Random isotopes in a harmonic face-centred cubic lattice: the zero-point energy

Atoms of mass 1 on an infinite face-centred cubic lattice move in three dimensions. A spring along the unit vector d costs ½K(d·(x_i − x_j))², with K = 3 to first neighbours (6 springs per atom) and K = 1 to second neighbours (3 springs per atom). Independently, with probability 1/5, each atom has its mass multiplied by 1/4.
Bound the quantum ground-state energy per atom, e, with ħ = 1.

Bounds and ranges, including those in percent, are rounded outwards (lower ends down, upper ends up). Gaps and other percentages come from the printed bounds.

Let ξ = 1 or 4 be the factor on an atom's inverse mass, so that ξ_k = ⟨ξᵏ⟩ = 1.6, 4, 13.6, 52. With D the force-constant matrix in mass-weighted coordinates, e = ½ tr √D per atom. This is 5.45674 to 5.45755 if every ξ = 1, and 10.91348 to 10.91510 if every ξ = 4. It is jointly concave in the ξ's and, as a trace norm, jointly convex in their square roots. By Jensen's inequality, the uniform crystal with ξ = 1.6 gives e ≤ 6.9034, and that with ξ = 1.44 = ⟨√ξ⟩² gives e ≥ 6.5480. The latter is also the energy of two pure domains, up to rounding.

At most μ₀ = 3 modes per atom can have ω > 0. The moments μ_k = tr Dᵏ per atom are sums over closed walks on the atoms. Staying has the matrix weight Σ K ddᵀ/m, and stepping along a spring −K ddᵀ/m. Using one atom j times brings a factor ξ_j:
μ₁ = 42ξ₁ = 67.2
μ₂ = 588ξ₂ + 114ξ₁² = 2643.84
μ₃ = 8232ξ₃ + 4788ξ₁ξ₂ + 162ξ₁³ = 143261.952
μ₄ = 115248ξ₄ + 89376ξ₁ξ₃ + 45666ξ₂² + 15780ξ₁²ξ₂ + 1701ξ₁⁴ = 8841108.6336

Now 2e sums ω over the modes, and μ_k sums ω²ᵏ. By Hölder's inequality, e ≤ ½√(μ₀μ₁) ≤ 7.0993 and e ≥ ½√(μ₁³/μ₂) ≥ 5.3568. Polynomials that are nonnegative for ω ≥ 0 and have no odd power beyond ω, summed over the modes, do better:
(ω − 4)²(ω − 8)²(ω² + 24ω + 176) = ω⁶ − 192ω⁴ + 19200ω² − 110592ω + 180224 ≥ 0, so 221184e ≤ 180224μ₀ + 19200μ₁ − 192μ₂ + μ₃, or e ≤ 6.6305.
ω(ω − 4)²(ω − 8)²(11ω³ + 264ω² + 2224ω + 6912) = 11ω⁸ − 1824ω⁶ + 105216ω⁴ − 3031040ω² + 7077888ω ≥ 0, so 14155776e ≥ 3031040μ₁ − 105216μ₂ + 1824μ₃ − 11μ₄, or e ≥ 6.3273.

Such polynomials with n double roots need the moments up to μ_2n, and the best roots are Gauss nodes. The moments are exact, from an expansion in the fluctuations of ξ with the listed number of terms.
n | μ_2n/μ_(2n−1) | terms | e ≥ | e ≤ | gap/upper bound | seconds from n − 1 to n
2 | 61.7 | 9486 | 6.329 | 6.619 | 4.4% | 0.02
3 | 67.3 | 164658 | 6.470 | 6.581 | 1.7% | 0.3
4 | 70.3 | 2615250 | 6.5202 | 6.5662 | 0.70% | 6
The moments haven't caught up with the lower bound from uniform crystals, and 6.5480 ≤ e ≤ 6.5662.

The random mixture lies at most 0.28% above two pure domains. At other probabilities, with n = 3 or the domains for the lower bound:
probability | μ₁ | μ₂ | e ≥ | e ≤ | excess over domains
0.1 | 54.6 | 1662.66 | 6.0024 (domains) | 6.0267 | at most 0.41%
0.25 | 73.5 | 3142.125 | 6.820 (domains) | 6.856 | at most 0.52%
0.5 | 105 | 5710.5 | 8.185 (domains) | 8.221 | at most 0.44%
0.75 | 136.5 | 8407.125 | 9.5492 (domains) | 9.5783 | at most 0.31%
0.9 | 155.4 | 10086.66 | 10.3678 (domains) | 10.3884 | at most 0.20%